Driven two-photon Jaynes–Cummings model: which of two sectors lies lower

A doublet (σz = ±1, σ₊ = σ₋† = |↑⟩⟨↓|) couples to an untruncated oscillator a. In units of a's quantum,
H = a†a + 1.5σz + 0.2(a²σ₊ + a†²σ₋) + (σ₊ + σ₋).
E₁ is the lowest energy among the states that H connects to |0,↓⟩ (no quanta), and E₂ the same for |1,↓⟩. Enclose E₂ − E₁.

Bounds are rounded outwards (lower ones down, upper ones up), and pivots are rounded down. Gaps come from the printed numbers.

First sector. a²σ₊ annihilates |0,↓⟩, and σ₊ and a†²σ₋ alternately generate |0,↓⟩, |0,↑⟩, |2,↓⟩, |2,↑⟩, |4,↓⟩, …. In this chain d(n) = ⟨n|H|n⟩ and β(n) = ⟨n−1|H|n⟩², counting sites from 0.
|2j,↓⟩: d(2j) = 2j − 1.5, β(2j) = 0.04(2j)(2j−1).
|2j,↑⟩: d(2j+1) = 2j + 1.5, β(2j+1) = 1.
Thus d = −1.5, 1.5, 0.5, 3.5, 2.5, 5.5, 4.5, 7.5, … and β = 0, 1, 0.08, 1, 0.48, 1, 1.2, 1, ….

Second sector. a²σ₊ annihilates |1,↓⟩, and σ₊ and a†²σ₋ alternately generate |1,↓⟩, |1,↑⟩, |3,↓⟩, |3,↑⟩, |5,↓⟩, ….
|2j+1,↓⟩: d(2j) = (2j+1) − 1.5 = 2j − 0.5, β(2j) = 0.04(2j+1)(2j).
|2j+1,↑⟩: d(2j+1) = (2j+1) + 1.5 = 2j + 2.5, β(2j+1) = 1.
Thus d = −0.5, 2.5, 1.5, 4.5, 3.5, 6.5, 5.5, 8.5, … and β = 0, 1, 0.24, 1, 0.8, 1, 1.68, 1, ….

In the first sector, ψ = (20, −6, 1) has Σψ² = 437 and Σdψ² = −600 + 54 + 0.5 = −545.5, and the links subtract 2(120√1 + 6√0.08) ≥ 243.39, so ⟨H⟩ ≤ (−545.5 − 243.39)/437 ≤ −1.805. For any weight q > 0, a link can lower the energy by at most qψ(n)² + (β/q)ψ(n−1)², by a completed square. So H ≥ diag R, with R(n) = d(n) − q(n) − β(n+1)/q(n+1) and q(0) = 0. In the second sector, q(2j) = 0.64(2j+1) and q(2j+1) = 5 give, for n ≥ 1,
R(2j) = 2j − 0.5 − 0.64(2j+1) − 0.2 = 0.72j − 1.34,
R(2j+1) = 2j + 2.5 − 5 − 0.0625(2j+2) = 1.875j − 2.625.
Beyond site 3, R(n) ≥ R(4) = 0.1 ≥ x = −0.814, so there the pivots of H − x, eliminated inwards by p(n) = d(n) − x − β(n+1)/p(n+1), are at least q(n). From q(4) = 3.2, rounding down:
p(3): 5.314 − 0.8/3.2 → 5.064
p(2): 2.314 − 1/5.064 → 2.116
p(1): 3.314 − 0.24/2.116 → 3.2
p(0): 0.314 − 1/3.2 → 0.001
All are positive, so E₂ ≥ −0.814 > −1.805 ≥ E₁.

Conversely, for E₂, ψ = (50, −16, 4, −1) has Σψ² = 2773 and Σdψ² = −1250 + 640 + 24 + 4.5 = −581.5, and the links subtract 2(800√1 + 64√0.24 + 4√1) ≥ 1670.7, so ⟨H⟩ ≤ (−581.5 − 1670.7)/2773 ≤ −0.812. For E₁, q(2j) = 0.8(2j) and q(2j+1) = 5 give
R(2j) = 2j − 1.5 − 0.8(2j) − 0.2 = 0.4j − 1.7,
R(2j+1) = 2j + 1.5 − 5 − 0.05(2j+1) = 1.9j − 3.55.
Beyond site 3, R(n) ≥ R(4) = −0.9 ≥ x = −1.807, and from q(4) = 3.2:
p(3): 5.307 − 0.48/3.2 → 5.157
p(2): 2.307 − 1/5.157 → 2.113
p(1): 3.307 − 0.08/2.113 → 3.269
p(0): 0.307 − 1/3.269 → 0.001
Hence 0.991 ≤ E₂ − E₁ ≤ −0.812 + 1.807 = 0.995.

With more digits, and the two gaps' sum relative to the splitting of about 0.993:
last site kept | E₁ | E₂ | both gaps/splitting | decided | time
1 | [−1.8071, −1.8027] | [−0.814, −0.802] | 0.017 | yes | 5 ms
2 | [−1.80600, −1.80571] | [−0.81260, −0.81172] | 0.0012 | yes | 5 ms
3 | [−1.8059874, −1.8059789] | [−0.812587, −0.812542] | 5.4e-5 | yes | 5 ms
So 0.993391 ≤ E₂ − E₁ ≤ 0.993446 from the last row, against 1 without the coupling. The last row's upper states have ⟨a†a⟩ ≈ 0.00316 and ⟨σz⟩ ≈ −0.829, against ⟨a†a⟩ ≈ 1.01 and ⟨σz⟩ ≈ −0.823 (uncertified).

With the couplings scaled by λ:
λ | E₂ − E₁
0.25 | [0.999, 1.000]
0.5 | [0.999, 1.000]
0.75 | [0.997, 0.998]
1 | [0.993, 0.994]
1.25 | [0.985, 0.986]
1.5 | [0.974, 0.975]
2 | [0.940, 0.941]